Three charges in a plane: a lower bound from the local energy, built term by term

Particles 1, 2 and 3 move in the xy plane with masses 1, 1 and 4 and charges −1, −1 and 4, and their centre of mass is at rest. The distances of 1 and 2 from 3 are a and b, and from each other u. Throughout, ∇² stands for Σ∇ᵢ²/mᵢ and ∇f·∇g for Σ∇ᵢf·∇ᵢg/mᵢ, summed over the moving particles. E is the ground-state energy. In units with ħ = 1, in which the Coulomb energy of unit charges at unit distance is 1,
  H = −∇²/2 + V, with V = −4/a − 4/b + 1/u.
A large variational calculation gives E ≈ −44.2102 (computed), and the continuum starts at −25.6. The task is to prove a lower bound without a basis set.

Use Hylleraas's coordinates s = a + b, t = a − b and u. Let p = ab, and let c = (a² + b² − u²)/(2ab) be the cosine of the angle at 3. So V = 1/u − 4s/p, and the configurations are |t| ≤ u ≤ s. The lowest state is unique and has no nodes, so it is a function of s, t and u that is even in t. With Δ = ∇²,
  |∇s|² = 5/2 + c/2, |∇t|² = 5/2 − c/2, |∇u|² = 2, ∇s·∇t = 0, ∇s·∇u = s(1 − c)/u, ∇t·∇u = t(1 + c)/u, Δs = 5s/(4p), Δt = −5t/(4p), Δu = 2/u.

The local energy of φ = exp(−S) is
  W = Hφ/φ = V + ΔS/2 − |∇S|²/2.
For any state ψ of this form, integration by parts gives ⟨ψ|H − W|ψ⟩ = ∫|∇ψ − ψ∇φ/φ|²/2 ≥ 0, so E ≥ inf W (Barta's inequality). Here S must be finite inside the region. It may have cusps, but no kink across a surface, which would add a delta function to W. W is concave in the coefficients of S, so optimizing them is a convex problem with one constraint for each configuration, and only a few constraints are active. Adding a multiple of f to S changes W at the rate Δf/2 − ∇S·∇f. It can raise the best bound by at most its coefficient times the sum of these rates, weighted by the active constraints' Lagrange multipliers. Limits are for ε → 0⁺. Where W diverges, the constraint is that its leading coefficient is not negative, and the rates are those of that coefficient. The rates use the printed coefficients. Multipliers and optimized values are only computed. The multipliers add up to 1, apart from those where W diverges, and negligible ones are left out. “Proved” means that W ≥ the bound, with its denominators cleared, was verified rigorously for all configurations by Bernstein subdivision. Proved bounds are rounded down, and the gaps and their percentages come from the bounds and E as printed.

Start with S = αs + βu, for which
  W = (β + 1)/u − 5α²/4 − β² − αβs(1 − c)/u + (5α − 32)s/(8p) − α²c/4.
With β = 0 and α = 6.4, E ≥ −61.5 is proved, which leaves a gap of 17 to the computed E.
At the optimum, the active constraints are:
  (1) s = 2/ε, t = 1/ε, u = 1/ε (both far away, in line on the same side of 3): W → −3α²/2 − β², multiplier 1
  (2) s = 0.2 + ε, t = 0.2, u = 0.2 (particle 2 at 3, in line on the same side of 3): εW → 5α/4 − 8, multiplier 15

Each new term comes from a scan of simple ones, with constants sized from the variational wave function. Every candidate in turn is added, with all the coefficients roughly optimized, and one is picked by how much of the gap it closes, with a penalty for a long Δf. The other candidates shown are sampled afterwards, favouring those that gain, but leaving out any that beat it or nearly tie. Pairs of the candidates shown are tried too, though some may be skipped. A pair is kept only if it looks clearly better than those tried that include the term picked and have no tiny coefficient. The search also tries dropping a term that it added earlier, or changing any constant in it. These tries are reported only when they are adopted.

Round 1. About 80 candidates are tried for a term γf, including these:
  f = t⁴/s³, Δf = 6t²(5 − c)/s³ + 6t⁴(5 + c)/s⁵ − 35t⁴/(4s³p).
  f = ln(0.01 + t²), Δf = (5 − c)/(0.01 + t²) − 5t²/(2p(0.01 + t²)) + 2t²(c − 5)/(0.01 + t²)².
  f = t²/s, Δf = (5 − c)/s + t²(5 + c)/s³ − 15t²/(4sp).
  f = u², Δf = 8. It makes ε²W → −4γ² at s = 1/ε, t = 0, u = 1/ε, so γ = 0.
With all the coefficients optimized again:
  f | rates at (1), (2) | weighted sum | best γ | bound
  t⁴/s³ | 3.6, −8.8 | −130 | −0.046 | −59.3
  ln(0.01 + t²) | 0, −10 | −150 | no gain (meaning under about 1% of what is left to gain)
  t²/s | 4.8, −3.8 | −52 | −0.22 | −55.0
Keep t²/s, so that S = αs + βu + γt²/s.
With γ = −0.2, β = 1.2 and α = 5.83, E ≥ −55.4 is proved, which leaves a gap of 11.
At the optimum, the active constraints are:
  (1) s = 1/ε² + 1/ε, t = 1/ε², u = 1/ε² (both far away, in line on the same side of 3): W → −1.5α² + 3αγ − β² − 4βγ − 5.5γ², multiplier 0.59
  (2) s = 1.7/ε, t = 0, u = 0.7/ε (both far away, 49° apart as seen from 3): W → −409α²/289 − 14αβ/17 − β², multiplier 0.41
  (3) s = 1.49ε, t = ε, u = 1.49ε (both at 3, in line on opposite sides of 3): the coefficient of 1/ε in W, multiplier 5.8

Round 2. About 80 candidates are tried for a term δf, including these:
  f = ln(0.1 + s), Δf = 5s/(4p(0.1 + s)) − (5 + c)/(2(0.1 + s)²).
  f = u²/(0.1 + s)³, Δf = 8/(0.1 + s)³ + 12s(c − 1)/(0.1 + s)⁴ − 15su²/(4p(0.1 + s)⁴) + 6u²(5 + c)/(0.1 + s)⁵.
  f = u²/(1 + u), Δf = 8/(1 + u) − 10u/(1 + u)² + 4u²/(1 + u)³.
  f = u²/(0.3 + u), Δf = 8/(0.3 + u) − 10u/(0.3 + u)² + 4u²/(0.3 + u)³.
  f = t²/(0.1 + u), Δf = (5 − c)/(0.1 + u) − 5t²/(2p(0.1 + u)) − 2t²(3 + 2c)/(u(0.1 + u)²) + 4t²/(0.1 + u)³.
  f = ln(0.5 + s + u), Δf = 2/(u(0.5 + s + u)) + 5s/(4p(0.5 + s + u)) − (9 + c)/(2(0.5 + s + u)²) + 2s(c − 1)/(u(0.5 + s + u)²).
With all the coefficients optimized again:
  f | rates at (1), (2), (3) | weighted sum | best δ | bound
  ln(0.1 + s) | 0, 0, 31 | 180 | 0.098 | −51.4
  u²/(0.1 + s)³ | 0, 0, 0 | 0 | no gain
  u²/(1 + u) | −1.6, −7.2, 0 | −3.9 | −0.77 | −54.0
  u²/(0.3 + u) | −1.6, −7.2, 0 | −3.9 | −0.48 | −54.3
  t²/(0.1 + u) | −1.6, 0, 0 | −0.94 | −0.16 | −54.9
  ln(0.5 + s + u) | 0, 0, 7.4 | 43 | 0.23 | −51.9
Keep ln(0.1 + s), so that S = αs + βu + γt²/s + δ ln(0.1 + s).
With δ = 0.09, γ = −0.33, β = 1 and α = 5.5, E ≥ −51.8 is proved, which leaves a gap of 7.6.
At the optimum, the active constraints are:
  (1) s = 0.528, t = 0.429, u = 0.429 (in line on the same side of 3): multiplier 0.72
  (2) s = 0.1, t = 0, u = 0.1 (in line on opposite sides of 3): multiplier 0.24
  (3) s = 0.307, t = 0.211, u = 0.246 (69° apart as seen from 3): multiplier 0.04
Constraint (1) lies on u = t, where
  W = 2γ/s + 3γt²/s³ + (β + 1)/t + 5δs/(2(0.1 + s)(s² − t²)) − 3δ/(2(0.1 + s)²) + (5α − 32)s/(2(s² − t²)) − 15γt²/(2s(s² − t²)) − 3(α − γt²/s² + δ/(0.1 + s))²/2 − (β + 2γt/s)².

Round 3. About 80 candidates are tried for a term ηf, including these:
  f = 1/(0.5 + s + u), Δf = −2/(u(0.5 + s + u)²) − 5s/(4p(0.5 + s + u)²) + (9 + c)/(0.5 + s + u)³ + 4s(1 − c)/(u(0.5 + s + u)³).
  f = 1/(0.2 + s + u), Δf = −2/(u(0.2 + s + u)²) − 5s/(4p(0.2 + s + u)²) + (9 + c)/(0.2 + s + u)³ + 4s(1 − c)/(u(0.2 + s + u)³).
  f = t²/(0.1 + u).
  f = ln(0.02 + a²) + ln(0.02 + b²), Δf = 5/(0.02 + a²) − 5a²/(0.02 + a²)² + 5/(0.02 + b²) − 5b²/(0.02 + b²)².
With all the coefficients optimized again:
  f | rates at (1), (2), (3) | weighted sum | best η | bound
  1/(0.5 + s + u) | 2.7, 8.6, 8.3 | 4.3 | 0.33 | −50.8
  1/(0.2 + s + u) | 4.9, 80, 20 | 24 | 0.017 | −51.2
  t²/(0.1 + u) | −21, 15, −7.5 | −12 | −0.36 | −48.7
  ln(0.02 + a²) + ln(0.02 + b²) | 28, 140, 22 | 55 | 0.041 | −50.2
Keep t²/(0.1 + u), so that S = αs + βu + γt²/s + δ ln(0.1 + s) + ηt²/(0.1 + u).
With η = −0.36, δ = 0.06, γ = −0.05, β = 0.5 and α = 5.65, E ≥ −48.8 is proved, which leaves a gap of 4.6.
At the optimum, the active constraints are:
  (1) s = 0.192, t = 0.117, u = 0.147 (72° apart as seen from 3): multiplier 0.36
  (2) s = 0.28, t = 0.01, u = 0.16 (70° apart as seen from 3): multiplier 0.35
  (3) s = 0.191, t = 0.123, u = 0.148 (69° apart as seen from 3): multiplier 0.21
  (4) s = 1.2/ε, t = 0.1/ε, u = 0.2/ε (both far away, 17° apart as seen from 3): multiplier 0.08
  (5) s = ε + ε², t = ε, u = ε (both at 3, in line on the same side of 3): ε²W → 5α/4 − 15γ/4 + 25δ/2 − 8, multiplier 0.69

Round 4. About 70 candidates are tried for a term ζf, including these:
  f = ln(0.1 + t²), Δf = (5 − c)/(0.1 + t²) − 5t²/(2p(0.1 + t²)) + 2t²(c − 5)/(0.1 + t²)².
  f = ln(0.03 + t²), Δf = (5 − c)/(0.03 + t²) − 5t²/(2p(0.03 + t²)) + 2t²(c − 5)/(0.03 + t²)².
  f = t²/(0.03 + u²), Δf = (5 − c)/(0.03 + u²) − 5t²/(2p(0.03 + u²)) − 8t²(2 + c)/(0.03 + u²)² + 16t²u²/(0.03 + u²)³.
  f = u²/(0.1 + s), Δf = 8/(0.1 + s) + 4s(c − 1)/(0.1 + s)² − 5su²/(4p(0.1 + s)²) + u²(5 + c)/(0.1 + s)³.
  f = u²/(0.3 + u).
  f = 1/(0.5 + s + u).
With all the coefficients optimized again:
  f | rates at (1), (2), (3), (4), (5) | weighted sum | best ζ | bound
  ln(0.1 + t²) | −9.7, 23, −15, 0, 0 | 1.4 | no gain
  ln(0.03 + t²) | −46, 77, −60, 0, 0 | −2.2 | no gain
  t²/(0.03 + u²) | −32, 42, −47, 0, 0 | −6.7 | no gain
  u²/(0.1 + s) | 5.7, 4.1, 6.1, −0.28, 0 | 4.7 | 0.20 | −48.1
  u²/(0.3 + u) | 2.5, 1.1, 2.7, −2.2, 0 | 1.7 | 1.2 | −47.0
  1/(0.5 + s + u) | 3.2, 18, 0.25, 0, −5 | 4.1 | 0.24 | −48.2
Keep u²/(0.3 + u), so that S = αs + βu + γt²/s + δ ln(0.1 + s) + ηt²/(0.1 + u) + ζu²/(0.3 + u).
With ζ = 1.2, η = −0.46, δ = 0.1, γ = −0.006, β = −0.4 and α = 5.48, E ≥ −47.2 is proved, which leaves a gap of 3.0.
At the optimum, the active constraints are:
  (1) s = 0.132, t = 0.045, u = 0.086 (72° apart as seen from 3): multiplier 0.55
  (2) s = 5.34, t = 0.64, u = 2.04 (43° apart as seen from 3): multiplier 0.35
  (3) s = 1.905, t = 1.87, u = 1.905 (in line on opposite sides of 3): multiplier 0.1
  (4) s = 1/ε + ε, t = 1/ε, u = 1/ε (particle 2 at 3, particle 1 far away, in line on the same side of 3): εW → 5α/4 − 15γ/4 − 5η/2 − 8, multiplier 0.12

Round 5. The term t²/s now adds little, as the others alone can reach −47.06.
Drop it, so that S = αs + βu + δ ln(0.1 + s) + ηt²/(0.1 + u) + ζu²/(0.3 + u).
With ζ = 1.2, η = −0.46, δ = 0.102, β = −0.4 and α = 5.48, E ≥ −47.1 is proved, which leaves a gap of 2.9.
At the optimum, the active constraints are:
  (1) s = 0.138, t = 0, u = 0.083 (74° apart as seen from 3): multiplier 0.51
  (2) s = 5.72, t = 0.72, u = 2.22 (43° apart as seen from 3): multiplier 0.35
  (3) s = 1.679, t = 1.65, u = 1.679 (in line on opposite sides of 3): multiplier 0.1
  (4) s = 0.094, t = 0.07, u = 0.07 (in line on the same side of 3): multiplier 0.04

Round 6. About 70 candidates are tried for a term γf, including these:
  f = u²/(1 + u).
  f = u/(0.1 + s)², Δf = 2/(u(0.1 + s)²) + 4s(c − 1)/(u(0.1 + s)³) − 5su/(2p(0.1 + s)³) + 3u(5 + c)/(0.1 + s)⁴.
  f = u²/(1 + s)³, Δf = 8/(1 + s)³ + 12s(c − 1)/(1 + s)⁴ − 15su²/(4p(1 + s)⁴) + 6u²(5 + c)/(1 + s)⁵.
  f = t²/s.
  f = t²/(0.3 + u), Δf = (5 − c)/(0.3 + u) − 5t²/(2p(0.3 + u)) − 2t²(3 + 2c)/(u(0.3 + u)²) + 4t²/(0.3 + u)³.
  f = t²u/(1 + s)³, Δf = 2t²(3 + 2c)/(u(1 + s)³) + u(5 − c)/(1 + s)³ − 5t²u/(2p(1 + s)³) + 6st²(c − 1)/(u(1 + s)⁴) − 15st²u/(4p(1 + s)⁴) + 6t²u(5 + c)/(1 + s)⁵.
  f = u²/(0.1 + s)³.
With all the coefficients optimized again:
  f | rates at (1), (2), (3), (4) | weighted sum | best γ | bound
  u²/(1 + u) | 2.3, −4.4, −11, 3.5 | −1.3 | −0.66 | −46.73
  u/(0.1 + s)² | 81, 0.22, −22, 40 | 41 | 0.011 | −46.87
  u²/(1 + s)³ | 1.6, 0.051, −7.2, 2.7 | 0.22 | no gain
  t²/s | 17.1, 0.656, −105, −49.5 | −3.5 | no gain
  t²/(0.3 + u) | 6.2, 1.2, −56, −14 | −2.6 | −0.070 | −46.97
  t²u/(1 + s)³ | 0.13, 0.039, −21, 0.022 | −2.0 | −0.026 | −47.03
  u²/(0.1 + s)³ | 150, 0.11, −33, 450 | 91 | 0.012 | −46.56
Keep u²/(0.1 + s)³, so that S = αs + βu + δ ln(0.1 + s) + ηt²/(0.1 + u) + ζu²/(0.3 + u) + γu²/(0.1 + s)³.
With γ = 0.01, ζ = 1.6, η = −0.48, δ = 0.14, β = −0.81 and α = 5.45, E ≥ −46.7 is proved, which leaves a gap of 2.5.
At the optimum, the active constraints are:
  (1) s = 0.175, t = 0, u = 0.086 (59° apart as seen from 3): multiplier 0.555
  (2) s = 1.6, t = 0.5, u = 0.9 (59° apart as seen from 3): multiplier 0.29
  (3) s = 2.573, t = 2.5, u = 2.573 (in line on opposite sides of 3): multiplier 0.12
  (4) s = 0.191, t = 0.185, u = 0.191 (in line on opposite sides of 3): multiplier 0.03
  (5) s = 1/ε² + 1/ε, t = 1/ε², u = 1/ε² + 1/ε (both far away, in line on opposite sides of 3): W → −α² − 2αβ − 2αζ + 2αη − β² − 2βζ + 2βη − ζ² + 2ζη − 7η², multiplier 0.005

Round 7. About 70 candidates are tried for a term κf, including these:
  f = su²/(0.05 + s² + t²).
  f = u²/(0.3 + s)², Δf = 8/(0.3 + s)² + 8s(c − 1)/(0.3 + s)³ − 5su²/(2p(0.3 + s)³) + 3u²(5 + c)/(0.3 + s)⁴.
  f = u³/(1 + s)², Δf = 18u/(1 + s)² + 12su(c − 1)/(1 + s)³ − 5su³/(2p(1 + s)³) + 3u³(5 + c)/(1 + s)⁴.
  f = su, Δf = 2s(2 − c)/u + 5su/(4p). It makes ε²W → −κ² at s = 1/ε + 0.2, t = 0, u = 0.2, so κ = 0.
  f = t²/s.
One more from the sample is left out, because its weighted sum of rates is unreliable.
With all the coefficients optimized again:
  f | rates at (1), (2), (3), (4), (5) | weighted sum | best κ | bound
  su²/(0.05 + s² + t²) | 5.8, −1.3, −5.7, 59, −15 | 3.9 | 0.41 | −45.71
  u²/(0.3 + s)² | 12, 1.5, −10, −140, 0 | 1.7 | 0.037 | −46.52
  u³/(1 + s)² | 0.45, 0.12, −23, −1.6, −13 | −2.6 | −0.086 | −46.47
  t²/s | 13, 2.9, −29, −550, 19 | −12 | −0.049 | −46.25
Keep su²/(0.05 + s² + t²), so that S = αs + βu + δ ln(0.1 + s) + ηt²/(0.1 + u) + ζu²/(0.3 + u) + γu²/(0.1 + s)³ + κsu²/(0.05 + s² + t²).
With κ = 0.4, γ = 0.015, ζ = 1.3, η = −0.43, δ = 0.17, β = −0.88 and α = 5.37, E ≥ −45.74 is proved, which leaves a gap of 1.5.
At the optimum, the active constraints are:
  (1) s = 0.391, t = 0.208, u = 0.3 (82° apart as seen from 3): multiplier 0.68
  (2) s = 0.145, t = 0, u = 0.056 (45° apart as seen from 3): multiplier 0.24
  (3) s = 0.35, t = 0, u = 0.35 (in line on opposite sides of 3): multiplier 0.08
  (4) s = 0.14 + ε, t = 0.14, u = 0.14 (particle 2 at 3, in line on the same side of 3): the coefficient of 1/ε in W, multiplier 3.7

Round 8. About 45 candidates are tried for a term νf, including these:
  f = u/(0.3 + s)², Δf = 2/(u(0.3 + s)²) + 4s(c − 1)/(u(0.3 + s)³) − 5su/(2p(0.3 + s)³) + 3u(5 + c)/(0.3 + s)⁴.
  f = t²/(s + u), Δf = (5 − c)/(s + u) − 5t²/(2p(s + u)) − 2t²(3 + 2c)/(u(s + u)²) − 5st²/(4p(s + u)²) + 4st²(1 − c)/(u(s + u)³) + t²(9 + c)/(s + u)³.
  f = u²/(0.3 + s)².
  f = st²/(0.05 + s² + t²), Δf = s(5 − c)/(0.05 + s² + t²) − 5st²/(4p(0.05 + s² + t²)) + 2st²(c − 20)/(0.05 + s² + t²)² − 5s³t²/(2p(0.05 + s² + t²)²) + 5st⁴/(2p(0.05 + s² + t²)²) + 4s³t²(5 + c)/(0.05 + s² + t²)³ + 4st⁴(5 − c)/(0.05 + s² + t²)³.
  f = u³/(0.1 + s)³, Δf = 18u/(0.1 + s)³ + 18su(c − 1)/(0.1 + s)⁴ − 15su³/(4p(0.1 + s)⁴) + 6u³(5 + c)/(0.1 + s)⁵.
  f = t²u/(0.1 + s)², Δf = 2t²(3 + 2c)/(u(0.1 + s)²) + u(5 − c)/(0.1 + s)² − 5t²u/(2p(0.1 + s)²) + 4st²(c − 1)/(u(0.1 + s)³) − 5st²u/(2p(0.1 + s)³) + 3t²u(5 + c)/(0.1 + s)⁴.
  f = u²/(s + u), Δf = (8s³ − 2s²u − 3su² − 6t²u − 2u³)/((s + u)²(s² − t²)).
With all the coefficients optimized again:
  f | rates at (1), (2), (3), (4) | weighted sum | best ν | bound
  u/(0.3 + s)² | 6.8, 64, −12, −4.1 | 3.9 | 0.032 | −45.61
  t²/(s + u) | 2.2, 11, 4.3, −1.6 | −1.4 | −0.12 | −45.60
  u²/(0.3 + s)² | 1.8, 17, −13, −0.58 | 2.1 | 0.12 | −45.50
  st²/(0.05 + s² + t²) | −1.3, 4.4, 6.1, −0.27 | −0.34 | no gain
  u³/(0.1 + s)³ | 14, 29, −25, −3.1 | 3.0 | 0.030 | −45.66
  t²u/(0.1 + s)² | 3.95, 2.01, 5.19, −1.35 | −1.4 | −0.050 | −45.67
  u²/(s + u) | −0.568, 11.3, −5.96, −0.313 | 0.69 | 0.46 | −45.46
Keep u²/(s + u), so that S = αs + βu + δ ln(0.1 + s) + ηt²/(0.1 + u) + ζu²/(0.3 + u) + γu²/(0.1 + s)³ + κsu²/(0.05 + s² + t²) + νu²/(s + u).
With ν = 0.5, κ = 0.4, γ = 0.005, ζ = 1.03, η = −0.44, δ = 0.13, β = −0.99 and α = 5.48, E ≥ −45.52 is proved, which leaves a gap of 1.3.

In all, S = 5.48s − 0.99u + 0.13 ln(0.1 + s) − 0.44t²/(0.1 + u) + 1.03u²/(0.3 + u) + 0.005u²/(0.1 + s)³ + 0.4su²/(0.05 + s² + t²) + 0.5u²/(s + u)
gives E ≥ −45.52. The gap is 7.6% of the first one, and 7.0% of the binding energy. Optimized, all the terms give −45.46, and leaving out one that was added earlier would give:
  without ln(0.1 + s): −61.4
  without t²/(0.1 + u): −52.7
  without u²/(0.3 + u): −46.6
  without u²/(0.1 + s)³: −45.63
  without su²/(0.05 + s² + t²): −46.4